Ground-state phase diagram of the Blume–Capel model on the NbO net

The infinite NbO net consists of the integer points (x, y, z) with one or two odd coordinates, with metric R² = x² + y² + z². Each site has a spin S = 0 or ±1, and H = Σ J SᵢSⱼ + Σ D Sᵢ², counting each pair once, with couplings labelled by symmetry class.

class | R² | example | pairs per site
1 | 1 | (1,0,0) to (1,1,0) | 2
3 | 3 | (1,1,0) to (0,0,1) | 4

Bound the ground-state energy per site, E₀, for all real J₁, J₃ and D.

With spatial averages Q = ⟨S²⟩ and C = ⟨SᵢSⱼ⟩, the energy per site is E = DQ + 2J₁C₁ + 4J₃C₃. An inequality that holds in every state of a small cluster can be averaged over all the cluster's symmetry images. That makes it a linear constraint on these moments in any configuration, periodic or not. Below, a, b, c, … are the values on a cluster's sites, in order, and brackets give the classes of their pairs.

On the pair a (1,1,0), b (0,0,1) [in class 3], the integer N = a−b has ⟨N⟩ = 0 and ⟨N²⟩ = 2Q − 2C₃, so N(N−1) ≥ 0 gives L₁ = Q − C₃ ≥ 0.
On the sites of L₁, a² + b² + 2ab ≥ 0 in all 3² states, so L₂ = Q + C₃ ≥ 0.
On the tetrahedron a (1,0,0), b (0,1,0), c (1,1,0), d (0,0,1) [ac, bc in class 1; ab, ad, bd in a further class 2, with R² = 2; cd in 3], N = 3c+d−2a−2b has ⟨N⟩ = 0 and ⟨N²⟩ = 18Q − 24C₁ + 6C₃, so N(N−1) ≥ 0 gives L₃ = 3Q − 4C₁ + C₃ ≥ 0.
On a (1,0,0), b (0,1,0), c (1,1,0), d (0,0,1), e (1,0,1), add these lines, whose means follow the arrows:
  2(c² + e²) + b² + d² → 6Q
  −3(bc + de) − 6(ac + ae) → −18C₁
  3(be + cd) → 6C₃
  2ce − 2bd → 0, in class 2
Over 3⁵ states the least sum is −6, so L₄ = 1 + Q − 3C₁ + C₃ ≥ 0.
On the sites of L₄, add:
  2(c² + e²) + b² + d² → 6Q
  6(ac + ae) + 3(bc + de) → 18C₁
  −3(be + cd) → −6C₃
  2ce − 2bd → 0, in class 2
Over 3⁵ states the least sum is −6, so L₅ = 1 + Q + 3C₁ − C₃ ≥ 0.
On the sites of L₄, add:
  6a² + 5(c² + e²) + b² + d² → 18Q
  9(ac + ae) + 3(bc + de) → 24C₁
  −3(be + cd) → −6C₃
  2ce − 2bd → 0, in class 2
Over 3⁵ states the least sum is 0, so L₆ = 3Q + 4C₁ − C₃ ≥ 0.

These, with the obvious 1 − Q ≥ 0, enclose a polytope with 7 vertices. As E is linear, its least value at a vertex bounds E₀ from below.

vertex | k with Lₖ = 0 | Q | C₁ | C₃ | E
I | 1, 3, 4 | 1 | 1 | 1 | 2J₁ + 4J₃ + D
II | 1, 5 | 1 | −1/3 | 1 | (12J₃ + 3D − 2J₁)/3
III | 1, 5, 6 | 2/3 | −1/3 | 2/3 | (8J₃ + 2D − 2J₁)/3
IV | 1, 2, 3, 6 | 0 | 0 | 0 | 0
V | 2, 4 | 1 | 1/3 | −1 | (2J₁ − 12J₃ + 3D)/3
VI | 2, 5, 6 | 1 | −1 | −1 | D − 2J₁ − 4J₃
VII | 2, 3, 4 | 2/3 | 1/3 | −2/3 | (2J₁ − 8J₃ + 2D)/3

Periodic structures realize these:
I: S = +1 everywhere.
II: S = −1 where x + z ≡ 0 mod 2; otherwise S = +1 (3-site cell).
III: S = −1 at (0,0,1); S = +1 at (0,1,0); otherwise S = 0, with periods (1,1,1), (1,−1,1), (−1,1,1) (3-site cell).
IV: S = 0 everywhere.
V: S = −1 where z ≡ 0 mod 2; otherwise S = +1 (6-site cell).
VI: S = −1 where x + y + z ≡ 0 mod 2; otherwise S = +1 (6-site cell).
VII: S = −1 at (0,0,1), (0,1,1); S = +1 at (1,0,0), (1,1,0); otherwise S = 0, with periods (2,0,0), (0,2,0), (0,0,2) (6-site cell).

As all 7 are realized, the bound is always exact. A realized vertex is a ground state wherever no adjacent vertex (in brackets) is lower:
I: J₁ ≤ 0 (II), 2J₁ + 4J₃ + D ≤ 0 (IV), J₁ + 6J₃ ≤ 0 (V), 4J₁ + 20J₃ + D ≤ 0 (VII).
II: J₁ ≥ 0 (I), 4J₃ + D ≤ 0 (III), J₁ + 6J₃ ≤ 0 (VI).
III: 4J₃ + D ≥ 0 (II), J₁ ≥ 4J₃ + D (IV), D ≥ 4J₁ + 20J₃ (VI).
IV: 2J₁ + 4J₃ + D ≥ 0 (I), 4J₃ + D ≥ J₁ (III), D ≥ 2J₁ + 4J₃ (VI), J₁ + D ≥ 4J₃ (VII).
V: J₁ + 6J₃ ≥ 0 (I), J₁ ≤ 0 (VI), 4J₃ ≥ D (VII).
VI: J₁ + 6J₃ ≥ 0 (II), 4J₁ + 20J₃ ≥ D (III), 2J₁ + 4J₃ ≥ D (IV), J₁ ≥ 0 (V).
VII: 4J₁ + 20J₃ + D ≥ 0 (I), 4J₃ ≥ J₁ + D (IV), D ≥ 4J₃ (V).

The last table starts from the box in which each moment has its own range, and admits the Lₖ by cluster size. It counts the region's vertices and those that a structure realizes. The searches whose results were kept took 0.1 s, with candidate clusters and inequalities already listed.

inequalities | vertices | realized | relative volume
none | 8 | 2 | 4.15
up to 2 sites | 6 | 2 | 2.08
up to 4 sites | 6 | 3 | 1.56
up to 5 sites | 7 | 7 | 1.00